Bounds on He₆¹⁰⁺ (regular hexagon, R = 1.25 bohr) carried over from other molecules

Two electrons move in the continuum around fixed nuclei: He(1), He(2), He(3), He(4), He(5) and He(6) go round a regular hexagon of side R, where R = 1.25. In atomic units Ĥ = h₁ + h₂ + 1/r₁₂, with h = −∇²/2 − 2/r_He(1) − 2/r_He(2) − 2/r_He(3) − 2/r_He(4) − 2/r_He(5) − 2/r_He(6). Energies omit the nuclear repulsion, 6·4/1.25 + 6·4/2.165 + 3·4/2.5 ≈ 35.085. The point group is D6h, with He(1) at (1.25, 0, 0) and the others placed by symmetry. How well do certified results for other charges and sizes bound the energy E of its lowest singlet and triplet, with no new integral?

Bounds are rounded outwards (lower ones down, upper ones up), with L/κ and its weighted sum rounded down and the cost of missing charge up. Percentages come from the printed numbers.

Let another molecule have the certified lower bound L, and fit on some of these centres when enlarged κ times. Scaling gives κT − ΣZ/r + 1/r₁₂ ≥ L/κ with its charges Z, where T is the kinetic energy. Averaging over equivalent placings shares those charges out. From a library of solved molecules of comparable charge and size, a linear program picks some, with weights w that use no more repulsion than Ĥ has (Σw ≤ 1), and leave a share t = 1 − Σwκ ≥ 0 of T. If charges totalling z are missing once w is rounded down, they and tT are bounded like a hydrogenic atom, which costs z²/t for singlets and 5z²/(8t) for triplets. Then E is at least Σ wL/κ less that cost. Each row names a molecule, its charges and the centres that it is put on, and κ is the first two centres' distance here over that in the molecule (rounded up if irrational).

singlets of diatomics | L | κ | Z at He(1) | L/κ | w
Ne₂¹⁸⁺ (10, 10) on He(1), He(3) | −115.216 | 2.165064/1.25 ≈ 1.73206 | 10/3 | −66.520 | 0.518
Be₂⁶⁺ (4, 4) on He(1), He(2) | −18.805 | 1.25/2.5 = 0.5 | 4/3 | −37.610 | 0.203
weighted sum |  | 0.99870708 | 749/375 | −42.0922 | 0.721

With z = 6·1/375 and t = 0.00129292, E ≥ −42.0922 − 0.1981 = −42.2903.

singlets of up to three centres | L | κ | Z at He(1) | L/κ | w
C₃¹⁶⁺ (6, 6, 6) on He(1), He(2), He(3) | −57.372 | 1.25/1 = 1.25 | 3 | −45.898 | 0.484
C₃¹⁶⁺ (6, 6, 6) on He(1), He(3), He(5) | −60.498 | 2.165064/1 ≈ 2.16507 | 3 | −27.943 | 0.182
weighted sum |  | 0.99904274 | 1.998 | −27.3003 | 0.666

With z = 6·0.002 and t = 0.00095726, E ≥ −27.3003 − 0.1505 = −27.4508.

singlets of up to six centres | L | κ | Z at He(1) | L/κ | w
C₃¹⁶⁺ (6, 6, 6) on He(1), He(2), He(3) | −57.372 | 1.25/1 = 1.25 | 3 | −45.898 | 1/3
HeH₅⁵⁺ (2, 1, 1, 1, 1, 1) on He(1), He(2), He(3), He(4), He(5), He(6) | −6.725 | 1.25/2 = 0.625 | 7/6 | −10.760 | 2/9
He₄H₂⁸⁺ (2, 2, 1, 2, 2, 1) on He(1), He(2), He(3), He(4), He(5), He(6) | −13.855 | 1.25/1.25 = 1 | 5/3 | −13.855 | 4/9
weighted sum |  | 1 | 2 | −23.8483 | 1

No charge is missing, so E ≥ −23.8483. From above, the library's best singlet trial function for this shape, that of He₄H₂⁸⁺ (2, 2, 1, 2, 2, 1) on He(1), He(2), He(3), He(4), He(5), He(6), with κ = 1, has T ≤ 3.427, 1/r₁₂ ≤ 0.635 and Σ1/r ≥ 1.885 at He(1)/He(2)/He(4)/He(5) and 1.416 at He(3)/He(6), so E ≤ 3.427 + (0.635 − 8·1.885 − 4·1.416) ≤ −16.682.

triplets of diatomics | L | κ | Z at He(1) | L/κ | w
Ne₂¹⁸⁺ (10, 10) on He(1), He(3) | −115.216 | 2.165064/1.25 ≈ 1.73206 | 10/3 | −66.520 | 0.518
Be₂⁶⁺ (4, 4) on He(1), He(2) | −18.805 | 1.25/2.5 = 0.5 | 4/3 | −37.610 | 0.203
weighted sum |  | 0.99870708 | 749/375 | −42.0922 | 0.721

With z = 6·1/375 and t = 0.00129292, E ≥ −42.0922 − 0.1238 = −42.2160.

triplets of up to three centres | L | κ | Z at He(1) | L/κ | w
Be₃¹⁰⁺ (4, 4, 4) on He(1), He(2), He(3) | −26.903 | 1.25/1.25 = 1 | 2 | −26.903 | 1
weighted sum |  | 1 | 2 | −26.9030 | 1

No charge is missing, so E ≥ −26.9030.

triplets of up to six centres | L | κ | Z at He(1) | L/κ | w
C₃¹⁶⁺ (6, 6, 6) on He(1), He(2), He(3) | −56.697 | 1.25/1 = 1.25 | 3 | −45.358 | 1/3
HeH₅⁵⁺ (2, 1, 1, 1, 1, 1) on He(1), He(2), He(3), He(4), He(5), He(6) | −6.423 | 1.25/2 = 0.625 | 7/6 | −10.277 | 2/9
He₄H₂⁸⁺ (2, 2, 1, 2, 2, 1) on He(1), He(2), He(3), He(4), He(5), He(6) | −13.617 | 1.25/1.25 = 1 | 5/3 | −13.617 | 4/9
weighted sum |  | 1 | 2 | −23.4552 | 1

No charge is missing, so E ≥ −23.4552. From above, the library's best triplet trial function for this shape, that of He₄H₂⁸⁺ (2, 2, 1, 2, 2, 1) on He(1), He(2), He(3), He(4), He(5), He(6), with κ = 1, has T ≤ 4.213, 1/r₁₂ ≤ 0.498 and Σ1/r ≥ 1.958 at He(1)/He(2)/He(4)/He(5) and 1.330 at He(3)/He(6), so E ≤ 4.213 + (0.498 − 8·1.958 − 4·1.330) ≤ −16.273.

Solving this system directly shows the losses. In brackets is each bound's distance from the direct upper bound, relative to the ionization energy (the ion's ground energy, from a separate trial function, less this level's upper bound: −8.854 + 16.944 = 8.090 for ¹A₁g, −8.854 + 16.402 = 7.548 for ³E₁u):

spin | direct enclosure | direct, without electron repulsion | carried lower bounds | carried upper bound
singlet | [−16.9442480, −16.9441694] | −17.710 (9.5%) | −42.2903 (313%), −27.4508 (130%), −23.8483 (85%) | −16.682 (3.2%)
triplet | [−16.402916, −16.402753] | −16.956 (7.3%) | −42.2160 (342%), −26.9030 (139%), −23.4552 (93%) | −16.273 (1.7%)